A Robin wall in a quadratic-plus-cubic potential

(a) A particle on x > 0, with ψ′(0) = (3/2)ψ(0), has H = −d²/dx² + V with V = 4x³ + x²/2 (ħ²/2m = 1). Enclose its lowest energy E₀.
(b) As in (a), with V = 4x³ + 2x².
(c) As in (a), with V = 4x³ + 9x².

Bounds are rounded outwards (lower ones down, upper ones up). Gaps and percentages come from the rounded numbers as printed.

(a) The energy is ∫(ψ′² + Vψ²) + (3/2)ψ(0)². Completing the square with any W gives ∫((ψ′ + Wψ)² + Uψ²), with U = V + W′ − W², plus a boundary term. The boundary term is (W(0) + 3/2)ψ(0)², so W(0) = −3/2 gives E₀ ≥ inf U.

With W = ax − 3/2, inf U is largest near a = 3.72. For W = 7x/2 − 3/2, U = 4x³ + x²/2 + 7/2 − (49x²/4 − 21x/2 + 9/4), and
  U − 5/4 = 4x³ − 47x²/4 + 21x/2 = 4x(x − 47/32)² + 479x/256 ≥ 0
so E₀ ≥ 5/4 = 1.25.

With W = ax/(x + 2) − 3/2, inf U is largest near a = 10.3. For W = 51x/(5(x + 2)) − 3/2, U = 4x³ + x²/2 + 102/(5(x + 2)²) − 9(29x − 10)²/(100(x + 2)²), and
  (x + 2)²(U − 57/20) = 4x⁵ + 33x⁴/2 + 18x³ − 3827x²/50 + 204x/5 = x²(x − 1)²(4x + 49/2) + 63x(x − 421/525)² + 1259x/4375 ≥ 0
so E₀ ≥ 57/20 = 2.85.

Upper bound. In this form of the energy a trial state needs no condition at 0. Take ψ = (1 + 5x)φ with φ = e^(−5x/2), so that ψ′/φ = 5/2 − 25x/2. Averaging over the normalized φ², ⟨xⁿ⁺¹⟩/⟨xⁿ⟩ = (n + 1)/5, so ⟨x⟩ = 1/5, ⟨x²⟩ = 2/25, ⟨x³⟩ = 6/125, ⟨x⁴⟩ = 24/625 and ⟨x⁵⟩ = 24/625. Then
  norm = ⟨25x² + 10x + 1⟩ = 2 + 2 + 1 = 5
  kinetic = ⟨625x²/4 − 125x/2 + 25/4⟩ = 25/2 − 25/2 + 25/4 = 25/4
  potential = ⟨100x⁵ + 105x⁴/2 + 9x³ + x²/2⟩ = 96/25 + 252/125 + 54/125 + 1/25 = 791/125
Also ψ(0)²/∫φ² = 5, so E₀ ≤ (25/4 + 791/125 + 15/2)/5 = 10039/2500 < 4.02.

So 2.85 ≤ E₀ ≤ 4.02, a gap of 33% of the zero-point energy. Numerically (uncertified) E₀ ≈ 3.598. On the same scale the lower bounds 1.25 and 2.85 miss it by 65% and 21%, and the upper by 12%.

(b) The boundary term is (W(0) + 3/2)ψ(0)², so W(0) = −3/2 gives E₀ ≥ inf U.

With W = ax − 3/2, inf U is largest near a = 3.98. For W = 11x/3 − 3/2, U = 4x³ + 2x² + 11/3 − (121x²/9 − 11x + 9/4), and
  U − 17/12 = 4x³ − 103x²/9 + 11x = 4x(x − 3/2)² + 5x²/9 + 2x ≥ 0
so E₀ ≥ 17/12 > 1.41.

With W = ax/(x + 2) − 3/2, inf U is largest near a = 11.1. For W = 11x/(x + 2) − 3/2, U = 4x³ + 2x² + 22/(x + 2)² − (19x − 6)²/(4(x + 2)²), and
  (x + 2)²(U − 13/4) = 4x⁵ + 18x⁴ + 24x³ − 171x²/2 + 44x = x(x − 1)²(4x² + 26x + 8) + 64x(x − 3/4)² + x²/2 ≥ 0
so E₀ ≥ 13/4 = 3.25.

Upper bound. Take ψ = (1 + 5x)φ with φ = e^(−5x/2), so that ψ′/φ = 5/2 − 25x/2. Averaging over the normalized φ², ⟨xⁿ⁺¹⟩/⟨xⁿ⟩ = (n + 1)/5, so ⟨x⟩ = 1/5, ⟨x²⟩ = 2/25, ⟨x³⟩ = 6/125, ⟨x⁴⟩ = 24/625 and ⟨x⁵⟩ = 24/625. Then
  norm = ⟨25x² + 10x + 1⟩ = 2 + 2 + 1 = 5
  kinetic = ⟨625x²/4 − 125x/2 + 25/4⟩ = 25/2 − 25/2 + 25/4 = 25/4
  potential = ⟨100x⁵ + 90x⁴ + 24x³ + 2x²⟩ = 96/25 + 432/125 + 144/125 + 4/25 = 1076/125
Also ψ(0)²/∫φ² = 5, so E₀ ≤ (25/4 + 1076/125 + 15/2)/5 = 11179/2500 < 4.48.

Take ψ = (1 + 5x + 18x²)φ with φ = e^(−4x), so that ψ′/φ = −72x² + 16x + 1. Averaging over the normalized φ², ⟨xⁿ⁺¹⟩/⟨xⁿ⟩ = (n + 1)/8, so ⟨x⟩ = 1/8, ⟨x²⟩ = 1/32, ⟨x³⟩ = 3/256, ⟨x⁴⟩ = 3/512, ⟨x⁵⟩ = 15/4096, ⟨x⁶⟩ = 45/16384 and ⟨x⁷⟩ = 315/131072. Then
  norm = ⟨324x⁴ + 180x³ + 61x² + 10x + 1⟩ = 243/128 + 135/64 + 61/32 + 5/4 + 1 = 1045/128
  kinetic = ⟨5184x⁴ − 2304x³ + 112x² + 32x + 1⟩ = 243/8 − 27 + 7/2 + 4 + 1 = 95/8
  potential = ⟨1296x⁷ + 1368x⁶ + 604x⁵ + 162x⁴ + 24x³ + 2x²⟩ = 25515/8192 + 7695/2048 + 2265/1024 + 243/256 + 9/32 + 1/16 = 85007/8192
Also ψ(0)²/∫φ² = 8, so E₀ ≤ (95/8 + 85007/8192 + 12)/(1045/128) < 4.20.

So 3.25 ≤ E₀ ≤ 4.20, a gap of 23% of the zero-point energy. Numerically (uncertified) E₀ ≈ 4.064. On the same scale the lower bounds 1.41 and 3.25 miss it by 65% and 20%, and the upper bounds 4.48 and 4.20 by 10% and 3.3%.

(c) The boundary term is (W(0) + 3/2)ψ(0)², so W(0) = −3/2 gives E₀ ≥ inf U.

With W = ax − 3/2, inf U is largest near a = 4.94. For W = 9x/2 − 3/2, U = 4x³ + 9x² + 9/2 − (81x²/4 − 27x/2 + 9/4), and
  U − 9/4 = 4x³ − 45x²/4 + 27x/2 = 4x(x − 45/32)² + 1431x/256 ≥ 0
so E₀ ≥ 9/4 = 2.25.

With W = ax/(x + 2) − 3/2, inf U is largest near a = 14.2. For W = 14x/(x + 2) − 3/2, U = 4x³ + 9x² + 28/(x + 2)² − (25x − 6)²/(4(x + 2)²), and
  (x + 2)²(U − 14/3) = 4x⁵ + 25x⁴ + 52x³ − 1499x²/12 + 169x/3 + 1/3 = (x − 3/4)²(4x³ + 31x² + 385x/4 + 16/27) + 617x²/432 + 1775x/576 ≥ 0
so E₀ ≥ 14/3 > 4.66.

Upper bound. Take ψ = (1 + 6x)φ with φ = e^(−3x), so that ψ′/φ = 3 − 18x. Averaging over the normalized φ², ⟨xⁿ⁺¹⟩/⟨xⁿ⟩ = (n + 1)/6, so ⟨x⟩ = 1/6, ⟨x²⟩ = 1/18, ⟨x³⟩ = 1/36, ⟨x⁴⟩ = 1/54 and ⟨x⁵⟩ = 5/324. Then
  norm = ⟨36x² + 12x + 1⟩ = 2 + 2 + 1 = 5
  kinetic = ⟨324x² − 108x + 9⟩ = 18 − 18 + 9 = 9
  potential = ⟨144x⁵ + 372x⁴ + 112x³ + 9x²⟩ = 20/9 + 62/9 + 28/9 + 1/2 = 229/18
Also ψ(0)²/∫φ² = 6, so E₀ ≤ (9 + 229/18 + 9)/5 = 553/90 < 6.15.

So 4.66 ≤ E₀ ≤ 6.15, a gap of 26% of the zero-point energy. Numerically (uncertified) E₀ ≈ 5.731. On the same scale the lower bounds 2.25 and 4.66 miss it by 61% and 19%, and the upper by 7.3%.